An acceptor in a cubic valence band under uniaxial strain

The Luttinger parameters are γ₁ = 1, γ₂ = 0.05 and γ₃ = 0.1. With spin-3/2 matrices J, in effective atomic units, H = 0.5625p² − 0.05Σ_a p_a²J_a² − 0.1Σ_(a<b) p_ap_b(J_aJ_b + J_bJ_a) − 0.25J_z² − 1/r. Enclose E, the lowest level with F_z = L_z + J_z ≡ 3/2 mod 4 and even parity, in the 3D continuum.

Bounds, including intermediate ones, are rounded outwards (lower ones down, upper ones up). Gaps and percentages come from the printed numbers.

The bands' inverse masses are 0.9 and 1.1 along [001], and 0.8 and 1.2 along [111]. At p = 0 the states J_z = 3/2, 1/2, −1/2, −3/2 have energies −0.5625, −0.0625, −0.0625 and −0.5625, so the lowest edge is E₀ = −0.5625. The kinetic energy is ½p·Gp for a 12×12 matrix G, whose symmetric choice has eigenvalues 0.6697 (×4), 1.030 (×4), 1.2 (×2) and 1.4 (×2). The momenta commute, so −0.02iε_abc J_c + 0.07iε_abc J_c³ can be added to G_ab for free, which makes them 0.7920 (×4), 0.8043 (×4), 1.09875 (×2) and 1.70875 (×2).

The kinetic energy is at least 0.3955p², and the sector's lowest Coulomb level has n = 1, so E ≥ −1/(2·0.791·1²) − 0.5625 ≥ −1.1947. From above, the trial function e^(−λr) with nℓ, m, spin = 1s, 0, 3/2 has ⟨H⟩ = 0.5λ² − λ − 0.5625, and λ = 1 gives E ≤ −1.0625.

To prove E ≥ ε, show that H − ε has no negative eigenvalue. For a share t of the kinetic energy, write H − ε = [t(p² + λ²)/2 − 1/r] + W. The bracket is diagonal in the Sturmians, which are Coulomb functions with the common exponent λ and ⟨1/r⟩ = 1. Its entries are tλn − 1, with n = radial nodes + ℓ + 1, so only the first few are negative. W is a sum of squares ‖Xψ‖². Projecting each Xψ on a few Sturmians can only lower it, and leaves a finite matrix (Bazley–Fox).

Take t = 0.79, λ = 1.2 and ε = −1.1314, so that W = ½p·(G − 0.79)p + diag(0.0001, 0.5001, 0.5001, 0.0001). Drop the last term, which is positive. Let c₁ to c₈ be ψ's coefficients on (nℓ, m, spin) = (1s, 0, 3/2), (2s, 0, 3/2), (3s, 0, 3/2), (3d, 2, −1/2), (3d, 1, 1/2), (3d, 0, 3/2), (3d, −1, −3/2), (3d, −2, −1/2). The bracket is nonnegative on all others, and on these it gives
  −0.052c₁² + 0.896c₂² + 1.844c₃² + 1.844c₄² + 1.844c₅² + 1.844c₆² + 1.844c₇² + 1.844c₈².
Projected on n ≤ 2, the term in p·(G − t)p adds
  0.09450(c₁ − (√3/3)c₃ + (10√3/21)c₄ − (40√3/63)c₅ + (10√6/63)c₆ − (10√3/63)c₈)²
  + 0.03096(c₄ − (4/17)c₅ + 1.077c₆ + 0.6920c₈)²
  + 0.02538(c₅ + 1.003c₆ − 1.024c₇ − 0.9273c₈)²
  + 0.02031(c₆ − 0.6167c₇ − 0.5212c₈)²
  + 0.01480(c₇ + 1.354c₈)²
  + 0.02030(c₈)².
The sum has the diagonal 0.0425, 0.896, 1.88, 1.94, 1.99, 1.94, 1.89, 1.94. Eliminating c₈ down to c₁ gives the pivots 1.94, 1.89, 1.94, 1.98, 1.93, 1.87, 0.896, 0.032. With no negative pivots, E ≥ −1.1314.

Now every square is projected on n ≤ N + 1 and ℓ ≤ max ℓ + 1. The upper bound is Rayleigh–Ritz's on n ≤ N, with its own λ, and both are checked in interval arithmetic.
N | max ℓ | functions | λ | t | lower | upper | gap/binding | seconds, given λ
1 | 0 | 1 | 1.2 | 0.74 | −1.104 | −1.0625 | 0.081 | 0.1
2 | 1 | 2 | 1.1 | 0.79 | −1.084 | −1.0625 | 0.042 | 0.1
3 | 2 | 8 | 1.1 | 0.79 | −1.0773 | −1.0706 | 0.013 | 0.2
5 | 4 | 29 | 1.1 | 0.79 | −1.0738 | −1.07176 | 0.0040 | 0.2
7 | 5 | 59 | 1.1 | 0.79 | −1.07281 | −1.071920 | 0.0017 | 0.2
10 | 6 | 156 | 1.1 | 0.79 | −1.07231 | −1.071946 | 7.1e-4 | 0.3
14 | 7 | 268 | 1.1 | 0.79 | −1.07211 | −1.071953 | 3.1e-4 | 0.6
20 | 8 | 640 | 1.1 | 0.79 | −1.072012 | −1.071954 | 1.1e-4 | 2
The binding energy obeys 0.509454 ≤ E₀ − E ≤ 0.509512, and relative gaps use its lower end. The earlier lower bounds fall short of the best upper one by 24% (G's least eigenvalue) and 12% (the worked projection).

Keeping only the lowest angular momenta, at N = 14 and the same λ, with t searched afresh:
max ℓ | its weight in ψ at N = 20 (uncertified) | lower | upper
0 | 0.9945 | −1.0769 | −1.0624
2 | 0.0054 | −1.07211 | −1.071939
4 | 6.5e-6 | −1.07211 | −1.071953

The best Ritz function's moments (uncertified), with the first trial's in brackets, are ⟨1/r⟩ ≈ 1.02 (1.00), ⟨r⟩ ≈ 1.47 (1.50), ⟨p²⟩ ≈ 1.06 (1.00), ⟨J_z⟩ ≈ 1.49 (1.50) and ⟨J_z²⟩ ≈ 2.24 (2.25).

Other levels, bounded the same way:
sector | level | lower | upper | level − E ≥ | ≤
F_z ≡ 1/2 mod 4, even | 1 | −0.62269 | −0.62234 | 0.44926 | 0.44968
F_z ≡ 3/2 mod 4, odd | 1 | −0.69429 | −0.69427 | 0.37766 | 0.37775
F_z ≡ 1/2 mod 4, odd | 1 | −0.68662 | −0.68661 | 0.38533 | 0.38541

Varying the coefficient of J_z²:
coefficient of J_z² | E₀ | binding at least | at most
0 | 0 | 0.51296 | 0.51316
−0.125 | −9/32 | 0.51082 | 0.51102
−0.25 | −0.5625 | 0.50945 | 0.50952
−0.5 | −1.125 | 0.50772 | 0.50792
−1 | −2.25 | 0.50591 | 0.50611